7 repelling beads joined by 11 springs

Classical beads a to g move in a plane. Each of the springs ab, ad, bc, bf, cd, ce, cf, cg, de, ef, fg has the energy r²/2, and each of the 21 pairs of beads adds 1/r, r being their distance. Springs can cross. Enclose the lowest energy E₀.

Bounds are rounded outwards (lower ones down, upper ones up), the best c down, and energies in other dimensions up. Unless stated otherwise, gaps come from the printed bounds.

For any w > 0, 1/r ≥ m(w) − wr²/2 with m = (3/2)w^(1/3), and equality at w = 1/r³. Giving each pair a weight w leaves Σ m(w) plus a quadratic form in the positions, with the matrix Ω = L − L(w), where L is the springs' graph Laplacian and L(w) that of the weights. So Ω ⪰ 0 proves E₀ ≥ Σ m(w).

Equal weights. The degrees are 2, 3, 5, 3, 3, 4, 2, and det(λ − L) = λ(λ⁶ − 22λ⁵ + 193λ⁴ − 860λ³ + 2043λ² − 2442λ + 1141). Its lowest nonzero root, 1.353, must cover the eigenvalue 7w of L(w), so w = 0.1932 (rounded down) and E₀ ≥ 18.21.

Paths. There are 11, 9, 1 pairs at graph distances D = 1, 2, 3. Try w = c/D³. By Cauchy–Schwarz a pair's r² is at most D times the sum of r² along a shortest path, so it loads each spring there by c/D², shared equally among such paths. The loads, divided by c, are
cd: 1 + (5/2)/4 + (1/3)/9 = 1.662
ab cg: 1 + 2/4 + (2/3)/9 = 1.5741
ad bc bf: 1 + 2/4 + (1/3)/9 = 1.537
de ef: 1 + (3/2)/4 = 1.375
fg: 1 + 1/4 + (1/3)/9 = 1.287
ce: 1 + 1/4 = 1.25
cf: 1 + (1/2)/4 = 1.125
Loads up to 1 keep Ω ⪰ 0, so c ≈ 0.6017. The unrounded c gives m ≈ 1.2663, 0.6332, 0.4221 and E₀ ≥ 20.05. Testing Ω directly allows c = 0.7049, for 21.13.

Free weights. E is convex in the Gram matrix of the beads, so its minimum in 6 dimensions is easy to find, and its unrounded distances give the best w, here rounded down.
pairs | D | r | w | m | r in 2D
ab | 1 | 1.220 | 0.551 | 1.2297 | 1.22
ad | 1 | 1.201 | 0.577 | 1.2488 | 1.21
bc | 1 | 1.164 | 0.634 | 1.2886 | 1.13
bf | 1 | 1.233 | 0.533 | 1.2162 | 1.21
cd | 1 | 1.218 | 0.553 | 1.2312 | 1.18
ce | 1 | 1.030 | 0.914 | 1.4557 | 0.86
cf | 1 | 0.920 | 1.28 | 1.6287 | 0.79
cg | 1 | 1.231 | 0.536 | 1.2185 | 1.40
de | 1 | 1.142 | 0.672 | 1.3139 | 1.14
ef | 1 | 1.216 | 0.556 | 1.2334 | 1.50
fg | 1 | 1.091 | 0.769 | 1.3743 | 0.95
ac | 2 | 1.813 | 0.167 | 0.8260 | 1.75
ae | 2 | 2.085 | 0.11 | 0.7187 | 2.19
af | 2 | 2.236 | 0.0893 | 0.6705 | 2.25
bd | 2 | 1.535 | 0.276 | 0.9766 | 1.60
be | 2 | 1.746 | 0.188 | 0.8593 | 1.94
bg | 2 | 1.946 | 0.135 | 0.7695 | 2.15
df | 2 | 1.851 | 0.157 | 0.8092 | 1.95
dg | 2 | 2.435 | 0.0692 | 0.6158 | 2.53
eg | 2 | 1.844 | 0.159 | 0.8126 | 1.67
ag | 3 | 2.940 | 0.0393 | 0.5100 | 3.11
Ω has the diagonal 0.466, 0.683, 0.916, 0.696, 0.401, 0.616, 0.293, and exact elimination finds only the positive pivots 0.466, 0.251, 0.688, 0.008, 0.005, 0.004. So E₀ ≥ 22.00. Weights of 14 digits (<0.01 s) give 22.01, and with the best of 150 descents in 2D,
22.01 ≤ E₀ ≤ 22.30.

Relative to the upper bound, the gap is 18% with equal weights, 10% with paths, 5.2% with the best c and 1.3% with free weights. The relaxed optimum spans 3 dimensions (numerically), with Σx² = 5.65, 2.02, 0.600 along its principal axes. The trial has Σx² = 6.31, 2.45. Of the gap, from unrounded values, 16.4% is the quadratic form Ω, and the tangents lose 83.6%, led by the rows of ef (21.9%), ce (17.1%) and cf (13.6%). The best energies found in 1D (25.57) and in 3D (22.02) obey the same bound.